The spinless Salpeter equation for a particle of mass 0.5 in a power-law potential

In the continuum in three dimensions (ħ = c = 1), H = √(p² + 0.25) + V(r), with V = r^(1/8). Bound the lowest level E for ℓ = 0, 1 and 2. Gaps are relative to the kinetic energy, without the rest mass.

Bounds are rounded outwards (lower ones down, upper ones up). Gaps and other percentages come from the printed numbers.

Two local substitutes for the root give lower bounds. One is Herbst's inequality, which in the sector ℓ is |p| ≥ C/r with C = 2Γ(ℓ/2 + 1)²/Γ(ℓ/2 + ½)². It's applied after √(p² + 0.25) ≥ s|p| + 0.5√(1 − s²) for any s in [0, 1]. The other uses that the square root is operator monotone: for any φ(r), 0.25 + p² ≥ M = 0.25 + φ′ + (2ℓ + 2)φ/r − φ², so H ≥ V + √M if M ≥ 0. From above, the root lies below each tangent (0.25 + p² + μ²)/(2μ), which gives a Schrödinger operator, and Ritz's method can take it exactly in momentum space. All bounds are proved in interval arithmetic. Brackets show the gap to the best bound on the other side.

For ℓ = 0, where the kinetic energy is about 0.0836 (uncertified):
- With C = 2/π and s = 0.5, V + 0.5C/r ≥ 1.24812, with its minimum at r ≈ 2.3, and the mass adds about 0.43301, so E ≥ 1.6811 (109%).
- φ = 0.3r/(0.2 + r) gives M = 0.25 + 0.9/(0.2 + r) − 0.3r/(0.2 + r)² − 0.09r²/(0.2 + r)² and E ≥ 1.7491 (28%), tightest at r ≈ 3.5.
- φ = 0.19r/(0.2 + r) + 0.0328r e^(−0.05r) gives M = 0.25 + 0.0984e^(−0.05r) − 0.00164r e^(−0.05r) − 0.00107584r²e^(−0.1r) + 0.57/(0.2 + r) − 0.012464r²e^(−0.05r)/(0.2 + r) − 0.19r/(0.2 + r)² − 0.0361r²/(0.2 + r)² and E ≥ 1.7667 (6.9%), tightest at r ≈ 3.0 and 13.
- The best φ solves a Klein–Gordon problem: a validated node count shows 0.25 + p² ≥ max(1.77172 − V, 0)², so E ≥ 1.77172 (0.92%).
- The nonrelativistic tangent μ = 0.5 adds 0.5 to the level of p² + V, at most 1.282877, so E ≤ 1.78288 (13%).
- The tangent μ = 0.58 adds about 0.505517 to the level of p²/1.16 + V, at most 1.271725, so E ≤ 1.77725 (6.6%).
- The radial function e^(−0.32r) has ⟨V⟩ ≈ 1.190258 and ⟨p²⟩ = 0.1024, so Jensen's inequality would put its kinetic term below 0.593633. Its momentum density, ∝ p²/(p² + 0.1024)⁴, gives about 0.584286, so E ≤ 1.77455 (3.4%).
- Polynomials of 4, 6 and 8 terms times e^(−0.6r) give E ≤ 1.7724940, 1.7724923 and 1.7724923 (1.2 s).
So 1.77172 ≤ E ≤ 1.7724923, a gap of 0.92%. The last Ritz step gained under 0.1% of that.

For ℓ = 1, where the kinetic energy is about 0.0887 (uncertified):
- With C = π/2 and s = 0.52, V + 0.52C/r ≥ 1.38589, with its minimum at r ≈ 5.3, and the mass adds about 0.42708, so E ≥ 1.8129 (59%).
- φ = 0.3r/(0.2 + r) gives M = 0.25 + 1.5/(0.2 + r) − 0.3r/(0.2 + r)² − 0.09r²/(0.2 + r)² and E ≥ 1.8515 (15%), tightest at r ≈ 6.3.
- φ = 0.144r/(0.2 + r) + 0.275r/√(100 + r²) gives M = 0.25 + 0.72/(0.2 + r) + 1.375/√(100 + r²) − 0.144r/(0.2 + r)² − 0.020736r²/(0.2 + r)² − 0.0792r²/((0.2 + r)√(100 + r²)) − 0.075625r²/(100 + r²) − 0.275r²/(100 + r²)^(3/2) and E ≥ 1.8641 (1.3%), tightest at r ≈ 4.2 and 9.8.
- The best φ gives E ≥ 1.86492 (0.33%).
- The nonrelativistic tangent μ = 0.5 adds 0.5 to the level of p² + V, at most 1.374875, so E ≤ 1.87488 (11%).
- The tangent μ = 0.587 adds about 0.506447 to the level of p²/1.174 + V, at most 1.361962, so E ≤ 1.86841 (3.9%).
- The radial function r e^(−0.32r) has ⟨V⟩ ≈ 1.278598 and ⟨p²⟩ = 0.1024, so Jensen's inequality would put its kinetic term below 0.593633. Its momentum density, ∝ p⁴/(p² + 0.1024)⁶, gives about 0.588174, so E ≤ 1.86678 (2.1%).
- Polynomials of 4, 6 and 8 terms times r e^(−0.6r) give E ≤ 1.8652588, 1.8652140 and 1.8652140 (1.6 s).
So 1.86492 ≤ E ≤ 1.8652140, a gap of 0.33%. The last Ritz step gained under 0.1% of that.

For ℓ = 2, where the kinetic energy is about 0.0923 (uncertified):
- With C = 8/π and s = 0.53, V + 0.53C/r ≥ 1.46542, with its minimum at r ≈ 8.3, and the mass adds about 0.42400, so E ≥ 1.8894 (40%).
- φ = 0.33r/(0.5 + r) gives M = 0.25 + 2.31/(0.5 + r) − 0.33r/(0.5 + r)² − 0.1089r²/(0.5 + r)² and E ≥ 1.9176 (9.5%), tightest at r ≈ 9.8.
- The best φ gives E ≥ 1.92622 (0.18%).
- The nonrelativistic tangent μ = 0.5 adds 0.5 to the level of p² + V, at most 1.435888, so E ≤ 1.93589 (10%).
- The tangent μ = 0.591 adds about 0.507006 to the level of p²/1.182 + V, at most 1.421834, so E ≤ 1.92884 (2.8%).
- The radial function r² e^(−0.33r) has ⟨V⟩ ≈ 1.332730 and ⟨p²⟩ = 0.1089, so Jensen's inequality would put its kinetic term below 0.599083. Its momentum density, ∝ p⁶/(p² + 0.1089)⁸, gives about 0.594898, so E ≤ 1.92763 (1.5%).
- Polynomials of 4, 6 and 8 terms times r² e^(−0.5r) give E ≤ 1.9263869, 1.9263857 and 1.9263857 (0.9 s).
So 1.92622 ≤ E ≤ 1.9263857, a gap of 0.18%. The last Ritz step gained under 0.1% of that.

The step from ℓ = 0 to ℓ = 1 is therefore between 0.0924 and 0.0935.